An acceptor in a spherical valence band without spin–orbit coupling

The Luttinger parameters are γ₁ = 1 and γ₂ = γ₃ = 0.4. With spin-1 matrices J, in effective atomic units, H = 1.3p² − 1.2(p·J)² − 1/r. Enclose E, the lowest level with total angular momentum F = 3 and even parity, in the 3D continuum.

Bounds are rounded outwards (lower ones down, upper ones up), and each ε up to which W ≥ 0 is proved is rounded down. Gaps and percentages come from the printed numbers.

The bands' inverse masses are 0.2 and 2.6. The kinetic energy is ½p·Gp for a 9×9 matrix G, whose symmetric choice has eigenvalues −1 (×3), 1.4 (×5) and 5. The momenta commute, so 1.2iε_abc J_c can be added to G_ab for free, which makes them 0.2 (×8) and 7.4.

The kinetic energy is at least 0.1p², and the sector's lowest Coulomb level has n = 3, so E ≥ −1/(2·0.2·3²) ≥ −0.2778. From above, the trial function r² e^(−λr) with nℓ = 3d has ⟨H⟩ = (43/70)λ² − (1/3)λ, and λ = 0.27 gives E ≤ −0.0452.

To prove E ≥ ε, show that H − ε has no negative eigenvalue. For a share t of the kinetic energy, write H − ε = [t(p² + λ²)/2 − 1/r] + W. The bracket is diagonal in the Sturmians, which are Coulomb functions with the common exponent λ and ⟨1/r⟩ = 1. Its entries are tλn − 1, with n = radial nodes + ℓ + 1, so only the first few are negative. W is a sum of squares ‖Xψ‖². Projecting each Xψ on a few Sturmians can only lower it, and leaves a finite matrix (Bazley–Fox).

Take t = 0.19, λ = 1.45 and ε = −0.1998, so that W = ½p·(G − 0.19)p + 0.0000625. Drop the last term, which is positive. Let c₁ to c₈ be ψ's coefficients on (nℓ) = 3d, 4d, 5d, 5g, 6d, 6g, 7d, 7g. The bracket is nonnegative on all others, and on these it gives
  −0.1735c₁² + 0.102c₂² + 0.3775c₃² + 0.3775c₄² + 0.653c₅² + 0.653c₆² + 0.9285c₇² + 0.9285c₈².
Projected on n ≤ 6, the term in p·(G − t)p adds
  2.240(c₁ + 0.3843c₂ − 0.06393c₃ + 1.468c₄ − 0.1253c₅ + 0.5570c₆ − 0.06264c₇ + 0.2177c₈)²
  + 2.481(c₂ + 0.4014c₃ − 0.07651c₄ − 0.3260c₅ + 1.449c₆ − 0.1630c₇ + 0.5665c₈)²
  + 2.262(c₃ − 0.1906c₄ + 0.003364c₅ − 9.932e-4 c₆ − 0.4060c₇ + 1.411c₈)²
  + 0.08244(c₄ + 0.2454c₆ − 0.03019c₈)²
  + 0.01861(c₅ − 0.2953c₆ + (2/3)c₇ − 0.6925c₈)²
  + 0.07181(c₆ + (√22/11)c₈)²
  + 0.007250(c₇)²
  + 0.05758(c₈)².
The sum has the diagonal 2.07, 2.91, 3.05, 5.38, 0.970, 6.64, 1.39, 6.41. Eliminating c₈ down to c₁ gives the pivots 6.41, 1.01, 5.77, 0.702, 4.95, 0.756, 0.390, 0.017. With no negative pivots, E ≥ −0.1998.

Now every square is projected on n ≤ N + 1. The upper bound is Rayleigh–Ritz's on n ≤ N, with its own λ, and both are checked in interval arithmetic.
N | functions | λ | t | lower | upper | gap/binding | seconds, given λ
3 | 1 | 1.4 | 0.199 | −0.199 | −0.04 | 0.82 | 0.2
4 | 2 | 1.4 | 0.198 | −0.198 | −0.04 | 0.81 | 0.1
5 | 4 | 1.4 | 0.198 | −0.19461 | −0.1925 | 0.011 | 0.1
7 | 8 | 1.4 | 0.198 | −0.194385 | −0.19416 | 0.0012 | 0.2
9 | 12 | 1.4 | 0.198 | −0.1943548 | −0.194313 | 2.2e-4 | 0.2
12 | 18 | 1.4 | 0.198 | −0.1943474 | −0.1943394 | 4.1e-5 | 0.2
16 | 26 | 1.4 | 0.198 | −0.19434557 | −0.19434451 | 5.5e-6 | 0.2
22 | 38 | 2 | 0.097 | −0.194345249 | −0.194345204 | 2.3e-7 | 0.2
The binding energy obeys 0.194345204 ≤ −E ≤ 0.194345249, and relative gaps use its lower end. The earlier lower bounds fall short of the best upper one by 43% (heaviest mass) and 2.8% (the worked projection).

At N = 12 and λ = 1.4, a small t leaves more Sturmians with tλn < 1, and a large t makes W ≥ 0 fail sooner:
t | 1/(tλ) | W ≥ 0 is proved up to ε = | lower
0.02 | 35.7 | −0.0196 | none found
0.05 | 14.3 | −0.0490 | −0.194379
0.1 | 7.14 | −0.0980 | −0.194364
0.19 | 3.76 | −0.1862 | −0.1943484
0.198 | 3.61 | −0.1941 | −0.1943474

The best Ritz function's moments (uncertified), with the first trial's in brackets, are ⟨1/r⟩ ≈ 0.389 (0.0900), ⟨r⟩ ≈ 3.12 (13.0) and ⟨p²⟩ ≈ 1.90 (0.0729). The weights of ℓ = 2 and 4 are 0.6237 and 0.3763.

Other levels, bounded the same way:
sector | level | lower | upper | level − E ≥ | ≤
F = 1, even | 1 | −1.61424 | −1.61419 | −1.41990 | −1.41984
F = 2, odd | 1 | −0.41346 | −0.41344 | −0.21912 | −0.21909

Varying a factor on γ₂ and γ₃:
factor | binding at least | at most
0.3 | 0.05964 | 0.05965
0.6 | 0.07947 | 0.07948
0.9 | 0.14044 | 0.14045
1 | 0.19434 | 0.19435